Ground-state conditions on ⟨XX + YY⟩ for the spin-1/2 XY model in a field on a 3/8-depleted simple cubic lattice, J = (0.2, 1), h = 1.2

Spins 1/2 with Pauli matrices X, Y, Z sit on an infinite simple cubic lattice with 3/8 of its sites removed. Its 3D cell has five sites (A, B1 to B4), and B2(1,0,0) is B2 shifted by (1,0,0) cells. Each cell's eight bonds form two symmetry classes:
class 1, J₁ = 0.2: B1–B2, B1–B2(1,0,0), B3–B4, B3–B4(−1,0,0) (making chains)
class 2, J₂ = 1: A–B1, A–B2(0,−1,0), A–B3, A–B4(0,0,1) (making four-arm stars)
H = Σ J (XᵢXⱼ + YᵢYⱼ) − h Σ Zᵢ counts each bond once, with h = 1.2. Bound t₂, the mean of ⟨XX + YY⟩ over the class-2 bonds, from both sides, for every periodic state that has the least energy per site, e.

Bounds and ranges are rounded outwards (lower ends down, upper ends up), and a tiny safety margin can shift even round values. Widths and percentages come from the printed numbers.

Let t₁, t₂ be the means of ⟨XX + YY⟩ over each class and m(A), m(B) those of ⟨Z⟩ over each letter's sites. Then e = 0.16 t₁ + 0.8 t₂ − 0.24 m(A) − 0.96 m(B). Averaged over spin rotations about z, a bond has ⟨XX⟩ = ⟨YY⟩ = t/2. A ground state is stationary, ⟨[H, O]⟩ = 0 for any local O. It is also stable, ⟨P†[H, P]⟩ ≥ 0, as no local operator P can lower its energy (Bratteli–Kishimoto–Robinson). Both conditions are linear in the state, so they survive averaging over symmetries.

Call A site 0 and its neighbours B1, B3, B2(0,−1,0), B4(0,0,1) sites 1 to 4. Then
  [H, X₀]/2i = −1.2 Y₀ − Z₀Y₁ − Z₀Y₂ − Z₀Y₃ − Z₀Y₄
  [H, Y₀]/2i = 1.2 X₀ + Z₀X₁ + Z₀X₂ + Z₀X₃ + Z₀X₄
For P = aX₀ + ibY₀, stability reads a²(1.2 m(A) − 2t₂) + 2ab(−1.2) + b²(1.2 m(A) − 2t₂) ≥ 0 for all real a and b. In particular a = ±b gives 2.4 m(A) − 4t₂ − 2.4 ≥ 0 and 2.4 m(A) − 4t₂ + 2.4 ≥ 0.
Stationarity of Y₀X₁, with equivalent strings merged and B2 as site 5, is
  m(A) − m(B) − 0.4 ⟨Y₀Z₁Y₅⟩ + 2⟨Z₀X₁X₂⟩ + ⟨Z₀X₁X₃⟩ = 0.

Any state bounds e from above. These repeat a unit along the given cell vectors, perhaps with commuting or disjoint gates on top, so that interval arithmetic can evaluate them on the infinite lattice.
optimized unit | repeated by | e ≤
ten unentangled spins | (1,1,1) (1,0,0) (0,1,−1) | −1.3733
ten spins with 16 commuting gates exp(−iθSᶻSᶻ), one a bond, in local axes | (1,1,1) (1,0,0) (0,1,−1) | −1.4541
one 15-site cluster | (1,2,−1) (1,1,1) (1,0,0) | −1.5211
one 15-site cluster joined by three 3-site and three 2-site gates | (1,2,−1) (1,1,1) (1,0,0) | −1.5221

The matrix ⟨P†Q⟩ over any list of operators is positive semidefinite in every state. A ground state averaged over symmetries keeps its energy, so entries can be equated under translations and 16 point operations, and many vanish or coincide by spin symmetries and time reversal. Optimizing over the remaining entries, or moments, is a semidefinite program, whose dual certificate is verified in interval arithmetic. Lists are centred on A and B1, with 1 included, and reach is the sum of an operator's sites' distances from the centre, in bonds. This positivity uses X, Y, Z to reach 3 (87+81); H's own bond strings to reach 3 (24+20); other Pauli strings on bonds to reach 3 (84+70); products of spins two steps apart to reach 2 (126+90). Stability uses X, Y, Z to reach 3 (87+81); bond strings to reach 1 (36+27). The equations come from those short products O of two listed operators whose commutator needs no new moment. Each row minimizes and maximizes t₂, and also e where no trial energy is assumed.
row | constraints | moments | equations | t₂ | width, of the possible 4 | e | seconds for t₂
1 | positivity, and e at most the unentangled state's | 1014 | 0 | −1.182 to −0.434 | 19% | ≥ −1.5352 | 3
2 | positivity, and e at most the best trial state's | 1014 | 0 | −1.034 to −0.901 | 3.3% | ≥ −1.5352 | 4
3 | positivity and stationarity, with no trial state | 1014 | 40 | −1.231 to 1.231 | 62% | −1.5349 to 1.5349 | 2
4 | row 3, and stability for P on one site | 1014 | 40 | −1.148 to 0.001 | 29% | −1.5349 to −1.1999 | 3
5 | row 3, and stability for sums of one-site operators | 1144 | 59 | −1.065 to −0.331 | 18% | −1.5349 to −1.2589 | 5
6 | row 5, with bond strings in those sums | 1418 | 107 | −1.015 to −0.676 | 8.5% | −1.5347 to −1.4126 | 9
7 | row 6 without stationarity | 1418 | 0 | −1.019 to −0.670 | 8.7% | −1.5350 to −1.4104 | 8
8 | row 6, and e at most the best trial state's | 1418 | 107 | −1.015 to −0.919 | 2.4% | ≥ −1.5347 | 8
9 | row 8 with longer lists | 3447 | 217 | −1.003 to −0.940 | 1.6% | ≥ −1.5295 | 85

Row 9 takes X, Y, Z to reach 4 (189+156); H's own bond strings to reach 5 (56+52); three-spin products to reach 2 (162+81) for positivity and X, Y, Z to reach 4 (189+156) for stability. The trial energy alone (row 2) leaves a window of 0.133, stability and stationarity alone (row 6) leave 0.339, and together (row 8) they leave 0.096. With no wavefunction at all, the conditions prove e ≤ −1.4126, which beats the unentangled state but not the best one.

The rows' certificates aren't printed. Row 9 gives the best lower bound on e, and a trial state the best upper one. So −1.5295 ≤ e ≤ −1.5221, which is 0.1488 to 0.1562 below the unentangled state's −1.3733. Diagonalizing 15 sites with periods (1,1,1) (1,0,−1) (0,1,−1) gives an uncertified −1.5303, which the lower bound rules out for the infinite lattice.
The result is −1.003 ≤ t₂ ≤ −0.940, from row 9. The unentangled state has −0.652, which is ruled out, and the best trial state has −0.997. Row 8 also bounds other symmetry-averaged means:
mean | proved range
t₁ | −0.310 to −0.034 (valid, but the solve stopped short)
m(A) | 0.002 to 0.120
m(B) | 0.694 to 0.756
XX on A–B2 (2 steps apart) | 0.011 to 0.206
XX on A–A(0,1,0) (3 steps apart) | −0.283 to 0.032
XX on A–B1(1,0,0) (3 steps apart) | −0.247 to 0.118

At other fields, row 6 needs no trial state to give:
h | t₂ | e | width of e's range, relative to its lower end
0.45 | −1.225 to −0.753 | −1.1850 to −0.8634 | 27%
0.7 | −1.164 to −0.815 | −1.2717 to −1.0752 | 15%
0.95 | −1.080 to −0.799 | −1.3892 to −1.2675 | 8.8%
1.45 | −1.003 to −0.502 | −1.6846 to −1.5594 | 7.4%
1.7 | −1.000 to −0.299 | −1.8372 to −1.7353 | 5.5%
2.2 | −0.329 to 0.001 | −2.2011 to −2.1999 | 0.055%